Ising star of five spins with a mode that stretches one bond

With Pauli matrices X, Y, Z, and no cut-off on the quanta, whose energy is the unit,
H = h + a†a + gV(a + a†), g = 1,
h = X₁ + X₂ + X₃ + X₄ + X₅ + Z₁Z₂ + Z₁Z₃ + Z₁Z₄ + Z₁Z₅,
V = Z₁Z₂.
Enclose the lowest energy E.

Bounds are rounded outwards (lower ones down, upper ones up). Gaps come from the printed numbers.

h has the lowest level −6.0783. With |A|² = A†A, dropping |a + gV|² leaves h − V² ≥ −7.079, where
V² = 1.
The bound ignores the commutators
C = [h, V] = −2i(Y₁Z₂ + Z₁Y₂),
D = [V, C] = −4(X₁ + X₂),
C†C = 8 + 8X₁X₂.

Eigenstates have ⟨[H, Va]⟩ = ⟨(C − V)a − gV²⟩ = 0. Adding cg times this and its adjoint turns the square into |a + g(1 − c)V − gcC|², and leaves h − g²[(1 + c²)V² − c(1 − c)D + c²C†C]. Its lowest level, a lower bound on E for any c, is at least −6.934 at c = 0.03, −6.861 at 0.05, −6.759 at 0.1, −6.769 at 0.15 and −6.886 at 0.2 (near the best of eleven values tried, 9 ms in all). For c = 0.1 the operator is
h − 1.01V² + 0.09D − 0.01C†C = −1.09 + 0.64(X₁ + X₂) + X₃ + X₄ + X₅ − 0.08X₁X₂ + Z₁Z₂ + Z₁Z₃ + Z₁Z₄ + Z₁Z₅.

The adiabatic bound works with the coordinate q = (a + a†)/2 instead. The zero-point energy of an oscillator of frequency κ gives a†a ≥ (1 − κ²)q² − (1 − κ)/2, and what is left can be minimized at each q. The lowest level of h + 2qV is concave in q, so it lies above its chords, and its slope is at most 2 in size. At q = −1.2, −1, …, 1.2 it is at least −6.328, −6.079, −5.891, −5.789, −5.789, −5.891, −6.079, −6.328, −6.619, −6.938, −7.276, −7.627, −7.988. With κ = 0.3 the worst piece is −5.872 − 1.755q + 0.91q² − 0.35, at q ≈ 0.964, so E ≥ −7.069. A finer and wider grid gives −7.067 at κ = 0.25, and a coherent state at q = 0.9 gives E ≤ −6.639.

Ritz gives −6.455 with 1 quantum, −6.603 with 2, −6.6764 with 4 and −6.6815500 with 8. From below, E ≥ x if every 32×32 pivot Fₙ = h + n − x − (n + 1)g²VFₙ₊₁⁻¹V is positive, where a completed square shows Fₙ ≥ n/2 for large n. With that and Ritz at 19 quanta, E is in [−6.6815525, −6.6815524] (50 ms). Relative to the shift from h's level (≈ 0.603) the gaps are 66% (square), 13% (commutator) and 64% (adiabatic).

uncertified means | h | D | C†C
lowest level at c = 0 | −6.08 | 5.57 | 12.94
at c = 0.1 | −6.03 | 4.45 | 12.26
Ritz state, with ⟨a†a⟩ ≈ 0.70 | −5.89 | 3.53 | 12.13

As g varies, with the lower bounds on the left:
g | square | commutator (c) | adiabatic (κ) | E | coherent state
0.25 | −6.141 | −6.117 (0.15) | −6.236 (0.85) | [−6.108, −6.107] | −6.098
0.5 | −6.329 | −6.234 (0.15) | −6.437 (0.65) | [−6.202, −6.201] | −6.171
0.75 | −6.641 | −6.442 (0.15) | −6.703 (0.45) | [−6.382, −6.381] | −6.335
1 | −7.079 | −6.759 (0.1) | −7.067 (0.25) | [−6.682, −6.681] | −6.639
1.5 | −8.329 | −7.807 (0.1) | −8.192 (0.1) | [−7.739, −7.738] | −7.720
2 | −10.079 | −9.425 (0.05) | −9.870 (0.05) | [−9.393, −9.392] | −9.384